Lowest level of an undecomino with free, attractive and repulsive walls

· · · A · · ·
· · B C D E F
G H I J K · ·

In the union of these 11 unit squares, a particle has the energy ∫|∇ψ|² + ∮αψ², so that ∂ψ/∂n + αψ = 0 on the boundary. Here α = 5 along the left of G, the top of GH and the top of B; α = −1 along the bottom of GHIJK, the top of A and the top of DEF; and α = 0 (free, or Neumann) on every other wall. Bound the lowest eigenvalue λ, in the continuum, and decide its sign. Then bound the probabilities of some well-occupied squares.

Bounds, including those on probabilities, are rounded outwards (lower ones down, upper ones up). Gaps and the probabilities' ranges come from the printed numbers.

A constant ψ gives λ ≤ (5×4 − 1×9)/11 = 1. Along a straight run of squares, the energy per unit probability is at least the lowest level of an interval with the same length and end coefficients.

direction | runs | length | α at the ends | level ≥
along x | A | 1 | 0, 0 | 0
along x | BCDEF | 5 | 0, 0 | 0
along x | GHIJK | 5 | 0, 5 | 0.091
along y | ACJ | 3 | −1, −1 | −1.170
along y | BI | 2 | −1, 5 | −0.947
along y | DK | 2 | −1, −1 | −1.440
along y | E, F | 1 | −1, 0 | −1.440
along y | G, H | 1 | −1, 5 | −0.436

No square's two runs are cheaper than D's, so slicing gives λ ≥ −1.44.

From above, try a piecewise bilinear ψ with these corner values:

 ·  ·  ·  7  7  ·  ·  ·
 ·  ·  0  1  5 12 16 18
 0  0  1  2  4  6  9 10
 0  1  3  5  8  9  ·  ·

Summed over A to K, ∫|∇ψ|² = (136 + 12 + 58 + 220 + 328 + 352 + 4 + 28 + 52 + 112 + 88)/6 = 695/3 and ∫ψ² = (964 + 42 + 352 + 1744 + 4324 + 6496 + 4 + 70 + 298 + 868 + 1684)/36 = 8423/18. The integral of ψ² is 2245/3 where α = −1 and 2/3 where α = 5. So λ ≤ −9240/8423 ≤ −1.096.

Hersch's method gives each shared edge its own number p, and adds p∫ψ² over that edge to the energy on one side and −p∫ψ² on the other, which changes nothing in total. Each square then separates into intervals with these Robin coefficients at their ends (α at walls), and λ is at least the lowest square's level. The table gives each interval's two coefficients and its ground state, with rounded constants and coordinates measured within the square, and adds up the exact levels, each rounded down.

square | x ends: ground state | y ends: ground state | level ≥
A | (0, 0): 1 | (0.3, −1): cosh(1.13y + 0.27) | −1.275
B | (0, −1.21): cosh(1.38x) | (−0.57, 5): sin(0.788(1−y) + 0.16) | −1.892 + 0.621 = −1.271
C | (1.21, −0.9): sinh(0.842x + 0.86) | (−0.23, −0.3): cosh(0.745y − 0.32) | −0.709 − 0.556 = −1.265
D | (0.9, −0.44): sin(0.236x + 0.26) | (0.2, −1): cosh(1.15y + 0.18) | 0.055 − 1.326 = −1.271
E | (0.44, −0.18): cos(0.408x − 0.82) | (0, −1): cosh(1.20y) | 0.166 − 1.440 = −1.274
F | (0.18, 0): cos(0.412(1−x)) | (0, −1): cosh(1.20y) | 0.169 − 1.440 = −1.271
G | (5, −1.14): sinh(0.910x + 0.18) | (−1, 5): sinh(0.660(1−y) + 0.13) | −0.829 − 0.436 = −1.265
H | (1.14, −0.94): sinh(0.905x + 1.1) | (−1, 5): sinh(0.660(1−y) + 0.13) | −0.820 − 0.436 = −1.256
I | (0.94, −0.55): sinh(0.335x + 0.37) | (−1, 0.57): cosh(1.07(1−y) + 0.59) | −0.113 − 1.154 = −1.267
J | (0.55, −0.33): sin(0.189x + 0.33) | (−1, 0.23): cosh(1.14(1−y) + 0.20) | 0.035 − 1.311 = −1.276
K | (0.33, 0): cos(0.545(1−x)) | (−1, −0.2): cosh(1.25(1−y) − 0.16) | 0.296 − 1.572 = −1.276

Hence λ ≥ −1.276, set by J and K. Subdividing tightens this. Each row below uses the optimal p on its grid for the lower bound, and Rayleigh–Ritz with piecewise biquadratic functions for the upper one. The best trial state's kinetic energy is 0.701. Graded parts grow as 1:3:5:… from both ends.

parts per side | numbers p | functions | lower | upper | gap/kinetic energy | time
1 | 12 | 65 | −1.272 | −1.247 | 3.6% | 5 ms
2 equal | 68 | 217 | −1.2619 | −1.2522 | 1.4% | 10 ms
4 graded | 312 | 785 | −1.2568 | −1.2539 | 0.41% | 30 ms
8 graded | 1328 | 2977 | −1.25503 | −1.25428 | 0.11% | 90 ms
16 graded | 5472 | 11585 | −1.25453 | −1.25433 | 0.029% | 0.4 s

The attraction pulls λ below zero, which the bilinear trial state is the first to prove.

Add a potential ±v where the ground state has probability P. As a trial state it gives λ(±v) ≤ λ ± vP, so with λ ≤ −1.25433, Hersch's lower bounds on λ(+v) and λ(−v) confine P.

place | v | λ(+v) ≥ | λ(−v) ≥ | proved range of P | best trial state
F | 0.05 | −1.23554 | −1.27520 | 37.5% to 41.8% | 39.7%
E | 0.05 | −1.24146 | −1.26823 | 25.7% to 27.8% | 26.8%
D | 0.1 | −1.24424 | −1.26560 | 10.0% to 11.3% | 10.7%
K | 0.05 | −1.25043 | −1.25924 | 7.8% to 9.9% | 8.8%